Temple–Kato bounds from the top down for a well between two plateaus

(a) A particle on the line has H = −d²/dx² + V with V = 12 tanh⁴x + tanh³x (ħ²/2m = 1). E₀ < E₁ < … are its levels. Starting from a crude lower bound on E₂, enclose E₁ and then E₀.
(b) As in (a), with V = 20 tanh⁴x + tanh³x.

Bounds are rounded outwards (lower ones down, upper ones up), and energy variances are rounded up. Gaps and percentages come from the rounded numbers as printed.

(a) Put t = tanh x ∈ (−1, 1), so that t′ = 1 − t² and V = 12t⁴ + t³, which tends to 11 on the left and 13 on the right.

Let E₂ mean the edge of the continuum if there is no third level. The Rosen–Morse potential V₀ = 130t²/9 + 5t/9 has levels eₙ = 130/9 − (10/3 − n)² − (25/324)/(10/3 − n)² while 10/3 − n > √10/6, and a continuum from 125/9. Since
  V − V₀ + 71/16 = 12t⁴ + t³ − 130t²/9 − 5t/9 + 71/16 = 12(t² + t/24 − 3/5)² + (t + 1)(79/720 − 47t/720) + 7/900 ≥ 0
min–max gives E₂ ≥ 7271/576 − 71/16 = 4715/576 > 49/6.

Write η for a state's mean energy and σ² for its variance. For χ = tφ with φ = sech²x, (H − 6)χ = (12t⁵ + t⁴ − 12t³ + 2t)φ. Averaging over the normalized φ², (n + 4)⟨tⁿ⁺¹⟩ = n⟨tⁿ⁻¹⟩, so ⟨t²⟩ = 1/5, ⟨t⁴⟩ = 3/35, ⟨t⁵⟩ = 0, ⟨t⁶⟩ = 1/21, ⟨t⁷⟩ = 0, ⟨t⁸⟩ = 1/33, ⟨t⁹⟩ = 0 and ⟨t¹⁰⟩ = 3/143. Then
  ‖χ‖² = ⟨t²⟩ = 1/5
  (χ, (H − 6)χ) = ⟨12t⁶ + t⁵ − 12t⁴ + 2t²⟩ = 4/7 − 36/35 + 2/5 = −2/35
  ‖(H − 6)χ‖² = ⟨144t¹⁰ + 24t⁹ − 287t⁸ − 24t⁷ + 192t⁶ + 4t⁵ − 48t⁴ + 4t²⟩ = 432/143 − 287/33 + 64/7 − 144/35 + 4/5 = 2291/15015
so η₁ = 6 + (−2/35)/(1/5) = 40/7 and σ₁² = (2291/15015)/(1/5) − (2/7)² < 0.682. As (H − E₁)(H − 49/6) ≥ 0, E₁ ≥ 40/7 − 0.682/(49/6 − 40/7) > 5.436.

Now E₁ ≥ 16/3 serves in Temple's inequality for the lowest level. For ψ = φ = (sech x)^(5/2), (H − 5/2)ψ = (12t⁴ + t³ − 35t²/4)φ. Averaging over the normalized φ², (n + 5)⟨tⁿ⁺¹⟩ = n⟨tⁿ⁻¹⟩, so ⟨t²⟩ = 1/6, ⟨t³⟩ = 0, ⟨t⁴⟩ = 1/16, ⟨t⁵⟩ = 0, ⟨t⁶⟩ = 1/32, ⟨t⁷⟩ = 0 and ⟨t⁸⟩ = 7/384. Then
  (ψ, (H − 5/2)ψ) = ⟨12t⁴ + t³ − 35t²/4⟩ = 3/4 − 35/24 = −17/24
  ‖(H − 5/2)ψ‖² = ⟨144t⁸ + 24t⁷ − 209t⁶ − 35t⁵/2 + 1225t⁴/16⟩ = 21/8 − 209/32 + 1225/256 = 225/256
so η = 5/2 − 17/24 = 43/24 and σ² = 225/256 − (17/24)² = 869/2304. Thus E₀ ≥ 43/24 − (869/2304)/(16/3 − 43/24) = 13751/8160 > 1.685.

Since E₀ ≤ 43/24, also (H − 43/24)(H − E₁) ≥ 0, and χ gives Kato's E₁ ≤ 40/7 + 0.682/(40/7 − 43/24) < 5.889.

So 1.685 ≤ E₀ ≤ 1.792, a gap of 6.1% of the zero-point energy (1.76). Numerically (uncertified) E₀ ≈ 1.7635. On the same scale the lower bound misses it by 4.5%, and the upper by 1.6%. The interval 5.436 ≤ E₁ ≤ 5.889, around the numerical 5.6571, is 12% of the numerical spacing.

(b) Put t = tanh x ∈ (−1, 1), so that t′ = 1 − t² and V = 20t⁴ + t³, which tends to 19 on the left and 21 on the right.

The Rosen–Morse potential V₀ = 20t² + 4t/5 has levels eₙ = 20 − (4 − n)² − (4/25)/(4 − n)² while 4 − n > √10/5, and a continuum from 96/5. Since
  V − V₀ + 16/3 = 20t⁴ + t³ − 20t² − 4t/5 + 16/3 = 20(t² + t/40 − 1/2)² + (1 − t)(t/80 + 5/16) + 1/48 ≥ 0
min–max gives E₂ ≥ 399/25 − 16/3 = 797/75 > 21/2.

For χ = tφ with φ = sech³x, (H − 7)χ = (20t⁵ + t⁴ − 20t³ + 4t)φ. Averaging over the normalized φ², (n + 6)⟨tⁿ⁺¹⟩ = n⟨tⁿ⁻¹⟩, so ⟨t²⟩ = 1/7, ⟨t⁴⟩ = 1/21, ⟨t⁵⟩ = 0, ⟨t⁶⟩ = 5/231, ⟨t⁷⟩ = 0, ⟨t⁸⟩ = 5/429, ⟨t⁹⟩ = 0 and ⟨t¹⁰⟩ = 1/143. Then
  ‖χ‖² = ⟨t²⟩ = 1/7
  (χ, (H − 7)χ) = ⟨20t⁶ + t⁵ − 20t⁴ + 4t²⟩ = 100/231 − 20/21 + 4/7 = 4/77
  ‖(H − 7)χ‖² = ⟨400t¹⁰ + 40t⁹ − 799t⁸ − 40t⁷ + 560t⁶ + 8t⁵ − 160t⁴ + 16t²⟩ = 400/143 − 3995/429 + 400/33 − 160/21 + 16/7 = 3/11
so η₁ = 7 + (4/77)/(1/7) = 81/11 and σ₁² = (3/11)/(1/7) − (4/11)² = 215/121. As (H − E₁)(H − 21/2) ≥ 0, E₁ ≥ 81/11 − (215/121)/(21/2 − 81/11) = 469/69 > 6.797.

Now E₁ ≥ 20/3 serves in Temple's inequality for the lowest level. For ψ = φ = sech³x, (H − 3)ψ = (20t⁴ + t³ − 12t²)φ. With ⟨t³⟩ = 0 as well,
  (ψ, (H − 3)ψ) = ⟨20t⁴ + t³ − 12t²⟩ = 20/21 − 12/7 = −16/21
  ‖(H − 3)ψ‖² = ⟨400t⁸ + 40t⁷ − 479t⁶ − 24t⁵ + 144t⁴⟩ = 2000/429 − 2395/231 + 48/7 = 3457/3003
so η = 3 − 16/21 = 47/21 and σ² = 3457/3003 − (16/21)² < 0.571. Thus E₀ ≥ 47/21 − 0.571/(20/3 − 47/21) > 2.109.

Since E₀ ≤ 47/21, also (H − 47/21)(H − E₁) ≥ 0, and χ gives Kato's E₁ ≤ 81/11 + (215/121)/(81/11 − 47/21) = 9129/1184 < 7.711.

So 2.109 ≤ E₀ ≤ 2.239, a gap of 5.9% of the zero-point energy (2.21). Numerically (uncertified) E₀ ≈ 2.2094. On the same scale the lower bound misses it by 4.5%, and the upper by 1.3%. The interval 6.797 ≤ E₁ ≤ 7.711, around the numerical 7.2652, is 18% of the numerical spacing.